Two-sided bounds on the π ionization energies of ClCHCHCHCHCHCH₂

C₆H₇Cl is the planar all-trans zigzag Cl–CH–CH–CH–CH–CH–CH₂, numbered 1 to 7 in that order. Its chain bonds lie in the yz plane at ±30° to +y, with the even atoms towards +z, and all its angles are 120°. It has Cl1–C2 = 1.73, C2–C3 = 1.35, C3–C4 = 1.45, C4–C5 = 1.36, C5–C6 = 1.46, C6–C7 = 1.35 and C–H = 1.09 Å. Ĥ is the Coulomb Hamiltonian of 8 π electrons (52 more are frozen) in 7 orbitals: π₁² π₂² π₃² π₄² of Hartree–Fock (RHF) in cc-pVDZ, and the 3 virtual π combinations closest to the STO-3G space. Its rounded integrals define a finite-basis problem, not the continuum one. Energies are in eV, with totals counted from E(RHF) = −690.745 Eh. The Fock levels are π₁ −14.00 (53% on Cl1), π₂ −12.57 (26% on C5), π₃ −10.59, π₄ −7.93 (20% each on C2 and C7), π₅ 4.46 (22% each on C2 and C5), π₆ 8.14 and π₇ 10.83. Percentages are uncertified weights of orbitals on atoms and, below, of vectors in excitations i → a of the RHF determinant (only the largest are listed).

ψ is the lowest of 490 ¹A′ states (in Cs). Bound the vertical ionization energies I₁ ≤ I₂ ≤ …, counted within each symmetry, to ²A″ states of C₆H₇Cl⁺ in the same orbitals, with trial spaces of up to n + 1 holes and n particles (1h, 2h1p, …) and sharp floors under higher levels. Bounds are rounded outwards. Widths are taken from the printed bounds; other table entries, intermediate steps and diagnostics use unrounded values.

As exceptions, the intervals for I + ε and comparisons between bounds come from the printed numbers. In the tables, the Ritz value θ₁ is an upper bound, and so is rounded up.

A converged Temple bound fixes ψ's energy at −2.0804. Counted from there, Ritz values θ_j are upper bounds on I_j. Let W be the Gram matrix of their residuals, with W₁₁ = σ₁². Let β_m be level m + 1, rounded down after an untimed diagonalization and proved by a Cholesky factorization, so that I_(m+1) ≥ β_m. If θ_m < β_m, the eigenvalues of the m×m matrix θ_j δ_jk − W_jk/√((β_m − θ_j)(β_m − θ_k)) are lower bounds on I₁ to I_m (Lehmann; Temple for m = 1).

²A″ has 784 states, beginning with 91% π₄ hole, 83% π₃ hole, 77% π₂ hole and 51% π₄² → π₅, and β₁ = 10.53, β₂ = 12.10 and β₃ = 12.93. The bare π₄ hole has θ = 7.926 + 2.080, and 22% of its variance is from 2h1p terms; its largest part is 9.7% π₃ π₄ → π₅. At 3h2p, θ₁ = 8.374, θ₂ = 10.640, W₁₁ = 2.371, W₂₂ = 3.475 and |W₁₂| = 0.2372. Temple gives I₁ ≥ 8.374 − 2.371/(10.53 − 8.374) ≈ 7.27. For m = 2 the diagonal is 8.374 − 2.371/3.726 = 7.74 and 10.640 − 3.475/1.460 = 8.26, and the coupling 0.2372/√(3.726×1.460) = 0.102, so I₁ ≥ 7.71 and I₂ ≥ 8.27.
space | size | ms | θ₁ | σ₁ | I₁ ≥ (m = 1) | I₁ ≥ (m = 2) | I₁ ≥ (m = 3) | I₂ without β₁ | I₃ without β₂
1h | 4 | 2 | 10.01 | 5.78 | −53.84 | – | – | ≤ 12.68 | ≤ 14.65
2h1p | 52 | 2 | 9.41 | 4.86 | −11.67 | −62.79 | – | [0.64, 11.78] | ≤ 13.41
3h2p | 244 | 6 | 8.38 | 1.54 | 7.27 | 7.71 | 5.44 | [8.27, 10.65] | [9.14, 12.26]
4h3p | 540 | 22 | 8.34 | 1.06 | 7.82 | 8.03 | 8.07 | [9.62, 10.58] | [10.34, 12.15]
5h4p | 732 | 65 | 8.3112 | 0.111 | 8.3056 | 8.3079 | 8.3085 | [10.524, 10.537] | [12.062, 12.104]
6h5p | 780 | 59 | 8.3111 | 0.0637 | 8.3092 | 8.3099 | 8.3101 | [10.5304, 10.5361] | [12.084, 12.103]
At 5h4p, m = 3 is 2.1 times as tight as Temple. At 3h2p, m = 3 is 2.6 times looser than Temple.

The best bounds, including those from β, compare with Koopmans' theorem (ε is the Fock level, as rounded) as follows, for the distinct tabulated levels enclosed to within 2 eV:
state | largest part | I | width/I | Koopmans' −ε | I + ε
1 ²A″ | 91% π₄ hole | [8.3101, 8.3111] | 0.012% | 7.93 | [0.3801, 0.3811]
2 ²A″ | 83% π₃ hole | [10.5304, 10.5361] | 0.054% | 10.59 | [−0.0596, −0.0539]
3 ²A″ | 77% π₂ hole | [12.10, 12.103] | 0.025% | 12.57 | [−0.470, −0.467]